Ground-state phase diagram of the Ising model on the chain

The infinite chain has a site at every integer x, and R is the distance between two sites. Each site has a spin σ = ±1, and H = Σ J σᵢσⱼ − Σ h σᵢ, counting each pair once, with couplings labelled by symmetry class.

class | R² | example | pairs per site
1 | 1 | 0 to 1 | 1
3 | 9 | 0 to 3 | 1

Bound the ground-state energy per site, E₀, for all real J₁, J₃ and h.

With spatial averages M = ⟨σ⟩ and C = ⟨σᵢσⱼ⟩, the energy per site is E = −hM + J₁C₁ + J₃C₃. An inequality that holds in every state of a small cluster can be averaged over all the cluster's symmetry images. That makes it a linear constraint on these moments in any configuration, periodic or not. Below, a, b, c, … are the values on a cluster's sites, in order, and brackets give the classes of their pairs. A star marks the image under reversal of all spins.

On the pair a at 0, b at 3 [in class 3], L₁ = ⟨(1−a)(1−b)⟩ = 1 − 2M + C₃ ≥ 0.
On the pair 0, 1 [in class 1], L₂ = ⟨(1−a)(1−b)⟩ = 1 − 2M + C₁ ≥ 0.
On the straight row a at 2, b at 1, c at 0, d at −1 [ab, bc, cd in class 1; da in 3], one of a = b, b = c, c = d, d ≠ a must fail. Their failure rates obey 3(1 − C₁)/2 + (1 + C₃)/2 ≥ 1, or L₃ = 2 − 3C₁ + C₃ ≥ 0.
On the straight row a at 2, b at −1, c at 0, d at 1 [bc, cd, da in 1; ab in 3], one of a = b, b ≠ c, c ≠ d, d ≠ a must fail. Their failure rates obey (1 − C₃)/2 + 3(1 + C₁)/2 ≥ 1, or L₄ = 2 + 3C₁ − C₃ ≥ 0.

These and their starred images, with the obvious 1 − C₃ ≥ 0, enclose a polytope with 6 vertices, listed here up to reversal. As E is linear, its least value at a vertex bounds E₀ from below.

vertex | k with Lₖ = 0 | M | C₁ | C₃ | E
I | 1, 2, 3 | 1 | 1 | 1 | J₁ + J₃ − h
II | 1, 1*, 2, 2*, 4 | 0 | −1 | −1 | −J₁ − J₃
III | 2, 4 | 1/3 | −1/3 | 1 | (3J₃ − J₁ − h)/3
IV | 1, 1*, 3 | 0 | 1/3 | −1 | (J₁ − 3J₃)/3

Periodic structures realize these:
I: σ = +1 everywhere.
II: σ = −1 only where x ≡ 0 mod 2 (2-site cell).
III: σ = −1 only where x ≡ 0 mod 3 (3-site cell).
IV: σ = −1 only where x ≡ 0, 1, 2 mod 6 (6-site cell).

As all 6 are realized, the bound is always exact. A realized vertex is a ground state wherever no adjacent vertex (in brackets) is lower:
I: h ≥ 0 (I*), h ≥ 2J₁ + 2J₃ (II), h ≥ 2J₁ (III), 3h ≥ 2J₁ + 6J₃ (IV).
II: 2J₁ + 2J₃ ≥ h (I), 2J₁ + 2J₃ + h ≥ 0 (I*), 2J₁ + 6J₃ ≥ h (III), 2J₁ + 6J₃ + h ≥ 0 (III*), J₁ ≥ 0 (IV).
III: 2J₁ ≥ h (I), h ≥ 2J₁ + 6J₃ (II), h ≥ 0 (III*).
IV: 2J₁ + 6J₃ ≥ 3h (I), 2J₁ + 6J₃ + 3h ≥ 0 (I*), J₁ ≤ 0 (II).

The last table starts from the box in which each moment has its own range, and admits the Lₖ by cluster size. It counts the region's vertices and those that a structure realizes. The searches whose results were kept took under 0.01 s, with candidate clusters and inequalities already listed.

inequalities | vertices | realized | relative volume
none | 8 | 2 | 3.86
up to 2 sites | 5 | 3 | 1.29
up to 4 sites | 6 | 6 | 1.00